Temple and Schur bounds for Fe₅ as a four-armed star

All 5 sites are Fe³⁺ (s = 5/2). H = Σ J Sᵢ·Sⱼ over 4 bonds (model values, cm⁻¹):
J = 11 on 1–3
J = 10 on 1–4, 1–5
J = 9 on 1–2
Bound E(S), the lowest energy of total spin S, and find the ground state's spin.

Bounds are rounded outwards (lower ones down, upper ones up), and the squared elements w and the terms of Schur's sum are rounded up. Errors and differences come from the printed numbers.

With S(…) summing spins, H is H₀ = 10 S₁·S(2,3,4,5) plus V = −S₁·S₂ + S₁·S₃. If S(2,5), S(2,4,5) and S(2,3,4,5) have spins a, b and c, H₀ has Kambe's levels ε = −5 c(c+1) + 5 S(S+1) − 43.75. Piece by piece,
  −S₁·S₂ ≥ −(5/2)×(5/2) = −6.25
  S₁·S₃ ≥ −(5/2)×(5/2 + 1) = −8.75
So V ≥ −6.25 − 8.75 = −15.

By Weyl, a sector's nth level is at least its nth ε − 15; ρ is this bound for n = 2. Its first Kambe state has ⟨H⟩ = η ≥ E, where each bond of V adds J × projection factors × the dot product of the groups it joins. V's squared elements w to other states follow from 6j symbols, and only nonzero ones are listed. Temple gives E ≥ η − Σw/(ρ − η) if η < ρ. The Schur complement gives E ≥ L if L < ρ and Σ w/(ε − 15 − L) ≤ η − L.

S = 15/2, 56 multiplets: (a, b, c) = (5, 15/2, 10) at ε = −275, (4, 13/2, 9) at −175, (5, 13/2, 9) at −175, (5, 15/2, 9) at −175, …
  η = −275 − 1×(1/4)×(−55/2) + 1×(1/4)×(−55/2) = −275, and ρ = −190.
  To (4, 13/2, 9) at −175: w < 2.591
  To (5, 13/2, 9) at −175: w < 0.8635
  To (5, 15/2, 9) at −175: w = (−1 − 3×1)²×525/1216 < 6.908
  Temple: E ≥ −275 − 10.3625/85 ≥ −275.122.
  Schur: L = −275.122 works, as 2.591/85.122 + 0.8635/85.122 + 6.908/85.122 ≤ 0.0305 + 0.0102 + 0.0812 = 0.1219 ≤ 0.122.

S = 13/2, 79 multiplets: (a, b, c) = (4, 13/2, 9) at ε = −250, (5, 13/2, 9) at −250, (5, 15/2, 9) at −250, (3, 11/2, 8) at −160, …
  η = −250 − 1×(2/9)×(−25) + 1×(5/18)×(−25) = −4525/18, between −251.3889 and −251.3888. The lowest ε is degenerate, so Weyl's E ≥ −265 stands.

Diagonalization certifies −275.103709 ≤ E(15/2) ≤ −275.103708. Errors from that upper end, relative to η − E ≈ −275 + 275.103708 = 0.103708, with Schur and Ritz keeping the lowest Kambe states exactly:
  Weyl: ≥ −290 (14364%)
  Temple: ≥ −275.122 (18%)
  1 state: ≥ −275.122 (18%), ≤ −275 (100%)
  4 states: ≥ −275.103724 (0.015%), ≤ −275.10353 (0.17%)

For other spins Weyl gives E(11/2) ≥ −240 from (3, 11/2, 8), E(9/2) ≥ −215 from (2, 9/2, 7), E(17/2) ≥ −205 from (5, 15/2, 10), and no less for the rest. So S = 15/2 is lowest, by between −265 + 275.103708 = 10.103708 and −251.3888 + 275.103709 = 23.714909 cm⁻¹.